Local energies for hard-core bosons on a graph of eight sites and twelve bonds

The bonds ⟨ij⟩ are 1–2, 1–3, 2–4, 2–5, 3–4, 3–5, 3–6, 3–7, 4–8, 5–6, 5–7, 5–8. N bosons, at most one to a site, have H = Σ [V nᵢnⱼ − t(bᵢ†bⱼ + bⱼ†bᵢ)]. Enclose the lowest eigenvalue E₀ for
  (a) N = 2; t = 2 on 3–5 and 1 elsewhere; V = 4 on 1–2, 4–8, 8 on 3–6, 3–7, 5–6, 5–7 and 3 elsewhere
  (b) N = 2; t = 1; V = 1

Bounds are rounded outwards (lower ones down, upper ones up). Percentages come from the rounded numbers as printed.

(a) No off-diagonal element is positive, so by Perron–Frobenius some ground state is nonnegative and has every symmetry. Up to the site permutations (6 7) and (1 8)(2 4)(3 5), the amplitudes (with their weights) are ψ₁ on 11000000 (2), ψ₂ on 10100000 (2), ψ₃ on 10010000 (2), ψ₄ on 10001000 (2), ψ₅ on 10000100 (4), ψ₆ on 10000001 (1), ψ₇ on 01100000 (2), ψ₈ on 01010000 (1), ψ₉ on 01001000 (2), ψ₁₀ on 01000100 (4), ψ₁₁ on 00101000 (1), ψ₁₂ on 00100100 (4), ψ₁₃ on 00000110 (1). The weight w counts the configurations that share an amplitude. H is symmetric for the squared norm Σ wψ², and ⟨H⟩ = Σ wψ(Hψ)/Σ wψ². On the amplitudes, H acts as
  (Hψ)₁ = 4ψ₁ − ψ₃ − ψ₄ − ψ₇
  (Hψ)₂ = 3ψ₂ − ψ₃ − 2ψ₄ − 2ψ₅ − ψ₇
  (Hψ)₃ = −ψ₁ − ψ₂ − ψ₆ − ψ₈ − ψ₉
  (Hψ)₄ = −ψ₁ − 2ψ₂ − 2ψ₅ − ψ₆ − ψ₉ − ψ₁₁
  (Hψ)₅ = −ψ₂ − ψ₄ − ψ₁₀ − ψ₁₂
  (Hψ)₆ = −2ψ₃ − 2ψ₄
  (Hψ)₇ = −ψ₁ − ψ₂ − ψ₈ − 3ψ₉ − 2ψ₁₀ − ψ₁₁
  (Hψ)₈ = −2ψ₃ − 2ψ₇ + 3ψ₈
  (Hψ)₉ = −ψ₃ − ψ₄ − 3ψ₇ + 3ψ₉ − 2ψ₁₀
  (Hψ)₁₀ = −ψ₅ − ψ₇ − ψ₉ − ψ₁₀ − ψ₁₂
  (Hψ)₁₁ = −2ψ₄ − 2ψ₇ + 3ψ₁₁ − 4ψ₁₂
  (Hψ)₁₂ = −ψ₅ − ψ₁₀ − ψ₁₁ + 6ψ₁₂ − ψ₁₃
  (Hψ)₁₃ = −4ψ₁₂
The row sums are 1, −3, −5, −8, −4, −4, −9, −1, −4, −5, −5, 2, −4, so E₀ ≥ −9 (Gershgorin).

For any positive ψ, the lowest level is a weighted average of the entry-by-entry ratios Hψ/ψ, as the overlap of ψ with that nonnegative ground state shows. So the least ratio is a lower bound (Barta), while ⟨H⟩ is an upper bound. ψ = (2, 3, 3, 4, 2, 3, 6, 3, 4, 3, 3, 1, 1) gives Hψ = (−5, −12, −15, −22, −11, −14, −29, −9, −19, −16, −15, −3, −4), with ratios of about −2.5, −4, −5, −5.5, −5.5, −4.67, −4.83, −3, −4.75, −5.33, −5, −3, −4. The least gives E₀ ≥ −11/2 = −5.5, and ⟨H⟩ = (−20 − 72 − 90 − 176 − 88 − 42 − 348 − 27 − 152 − 192 − 45 − 12 − 4)/(8 + 18 + 18 + 32 + 16 + 9 + 72 + 9 + 32 + 36 + 9 + 4 + 1) = −317/66 ≤ −4.8030.

ψ = (5, 10, 9, 15, 8, 10, 19, 7, 13, 11, 10, 3, 3) gives Hψ = (−23, −44, −45, −74, −39, −48, −93, −35, −64, −54, −50, −14, −12), with ratios of about −4.6, −4.4, −5, −4.93, −4.875, −4.8, −4.89, −5, −4.92, −4.91, −5, −4.67, −4. The least gives E₀ ≥ −5, and ⟨H⟩ = (−230 − 880 − 810 − 2220 − 1248 − 480 − 3534 − 245 − 1664 − 2376 − 500 − 168 − 36)/(50 + 200 + 162 + 450 + 256 + 100 + 722 + 49 + 338 + 484 + 100 + 36 + 9) ≤ −4.8684.

Hence −5 ≤ E₀ ≤ −4.8684, a gap of 2.7% of the trial energy's depth below the best unsymmetrized configuration (at 0). Numerically (uncertified) E₀ ≈ −4.8715, so the lower bound has 98% of the slack.

(b) Now
  (Hψ)₁ = ψ₁ − ψ₃ − ψ₄ − ψ₇
  (Hψ)₂ = ψ₂ − ψ₃ − ψ₄ − 2ψ₅ − ψ₇
  (Hψ)₃ = −ψ₁ − ψ₂ − ψ₆ − ψ₈ − ψ₉
  (Hψ)₄ = −ψ₁ − ψ₂ − 2ψ₅ − ψ₆ − ψ₉ − ψ₁₁
  (Hψ)₅ = −ψ₂ − ψ₄ − ψ₁₀ − ψ₁₂
  (Hψ)₆ = −2ψ₃ − 2ψ₄
  (Hψ)₇ = −ψ₁ − ψ₂ − ψ₈ − 2ψ₉ − 2ψ₁₀ − ψ₁₁
  (Hψ)₈ = −2ψ₃ − 2ψ₇ + ψ₈
  (Hψ)₉ = −ψ₃ − ψ₄ − 2ψ₇ + ψ₉ − 2ψ₁₀
  (Hψ)₁₀ = −ψ₅ − ψ₇ − ψ₉ − ψ₁₀ − ψ₁₂
  (Hψ)₁₁ = −2ψ₄ − 2ψ₇ + ψ₁₁ − 4ψ₁₂
  (Hψ)₁₂ = −ψ₅ − ψ₁₀ − ψ₁₁ − ψ₁₃
  (Hψ)₁₃ = −4ψ₁₂
The row sums are −2, −4, −5, −7, −4, −4, −8, −3, −5, −5, −7, −4, −4, so E₀ ≥ −8.

ψ = (2, 2, 2, 3, 2, 2, 4, 2, 3, 3, 4, 2, 2) gives Hψ = (−7, −11, −11, −17, −10, −10, −22, −10, −16, −14, −18, −11, −8), with ratios of about −3.5, −5.5, −5.5, −5.67, −5, −5, −5.5, −5, −5.33, −4.67, −4.5, −5.5, −4. The least gives E₀ ≥ −17/3 ≥ −5.6667, and ⟨H⟩ = (−28 − 44 − 44 − 102 − 80 − 20 − 176 − 20 − 96 − 168 − 72 − 88 − 16)/(8 + 8 + 8 + 18 + 16 + 4 + 32 + 4 + 18 + 36 + 16 + 16 + 4) = −477/94 ≤ −5.0744.

ψ = (8, 11, 11, 16, 10, 11, 20, 10, 15, 13, 18, 10, 8) gives Hψ = (−39, −56, −55, −83, −50, −54, −103, −52, −78, −68, −94, −49, −40), with ratios of about −4.875, −5.09, −5, −5.19, −5, −4.91, −5.15, −5.2, −5.2, −5.23, −5.22, −4.9, −5. The least gives E₀ ≥ −68/13 ≥ −5.2308, and ⟨H⟩ = (−624 − 1232 − 1210 − 2656 − 2000 − 594 − 4120 − 520 − 2340 − 3536 − 1692 − 1960 − 320)/(128 + 242 + 242 + 512 + 400 + 121 + 800 + 100 + 450 + 676 + 324 + 400 + 64) ≤ −5.1141.

Hence −5.2308 ≤ E₀ ≤ −5.1141, a gap of 2.3% of the trial energy's depth below the best unsymmetrized configuration (at 0). Numerically E₀ ≈ −5.1172, so the lower bound has 97% of the slack.